A particle in a convex pentagon

The vertices are A(1, 0), B(4, 1), C(5, 2), D(1, 4) and E(0, 2). Bound the lowest eigenvalue λ of the continuum −∇² with hard walls.

Bounds are rounded outwards (lower ones down, upper ones up), and mean energies are rounded up. Gaps and errors come from the printed bounds.

Each side has a linear function d that vanishes on it, and a point's distance from it is d/|∇d|.

side | function | length | value at (2, 2) | length/distance
AB | d₁ = 3y + 1 − x | √10 | 5 | 2
BC | d₂ = y + 3 − x | √2 | 3 | 2/3
CD | d₃ = 9 − x − 2y | 2√5 | 3 | 10/3
DE | d₄ = 2x + 2 − y | √5 | 4 | 5/4
EA | d₅ = 2x + y − 2 | √5 | 4 | 5/4

The area is S = 11, the perimeter P = 13.521, and the last column adds up to Q = 8.5000. As 3d₁ + 7d₃ + 5d₅ = 56, the inradius is R ≤ 56/(3√10 + 7√5 + 5√5) ≤ 1.542. With j = 2.4048255… the first zero of J₀, the classical inequalities for convex regions give:

name | inequality | bound
Hersch | λ ≥ (π/2R)² | 1.037
Makai | λ ≥ (πP/4S)² | 0.9319
Faber–Krahn | λ ≥ πj²/S | 1.651
Pólya–Szegő | λ ≤ j²Q/2S | 2.235
Pólya | λ ≤ (πP/2S)² | 3.728

Next, |∇ψ|² = (1/13)(2∂xψ + 3∂yψ)² + (1/13)(3∂xψ − 2∂yψ)². The longest chords in these directions are 1×(2, 3) (between A and (3, 3)) and (6/5)×(3, −2) (between D and (23/5, 8/5)). On a chord t×v, the squared derivative along v costs at least π²/t², so λ ≥ π²(1/13 + 25/468) ≥ 1.286.

Barta's bound is the infimum of −∇²φ/φ for a positive φ. With φ = d₁^0.9 d₂^0.1 d₃ d₄^0.6 d₅^0.6 that ratio is

0.9/d₁² + 0.18/d₂² + 1.2/d₄² + 1.2/d₅² − 0.72/(d₁d₂) + 9/(d₁d₃) + 5.4/(d₁d₄) − 1.08/(d₁d₅) + 0.2/(d₂d₃) + 0.36/(d₂d₄) + 0.12/(d₂d₅) + 4.8/(d₃d₅) − 2.16/(d₄d₅).

Exact Bernstein coefficients on 14 triangles show it to be at least 1.26. At (1.7, 1.9), where d = (5, 3.2, 3.5, 3.5, 3.3), it is 1.264. This bound is below Faber–Krahn's.

Crouzeix–Raviart elements prove λ₂ ≥ 4.03, so Temple's bound is mean − variance/(4.03 − mean). The trial states are d₁d₂d₃d₄d₅ times a polynomial. The mean energy and variance below belong to the polynomial that is best for Temple, and Rayleigh's upper bound has its own.

degree | terms | mean | variance | Temple | Rayleigh | gap/Rayleigh | time
0 | 1 | 2.185 | 2.975 | 0.572 | 2.185 | 74% | 4 ms
1 | 3 | 1.953 | 0.524 | 1.700 | 1.923 | 12% | 5 ms
2 | 6 | 1.967 | 0.498 | 1.725 | 1.919 | 10% | 6 ms
4 | 15 | 1.9666 | 0.3541 | 1.794 | 1.909 | 6.0% | 10 ms
6 | 28 | 1.977 | 0.302 | 1.829 | 1.907 | 4.1% | 20 ms
8 | 45 | 1.979 | 0.269 | 1.847 | 1.90549 | 3.1% | 30 ms

Lehmann–Goerisch with 586 quintic finite-element functions gives 1.904888 ≤ λ ≤ 1.904890. Measured from the latter, Temple's error at degree 8 is about 96 times Rayleigh's. At B, with 153.4°, ψ grows as r^1.17, but these polynomials as r².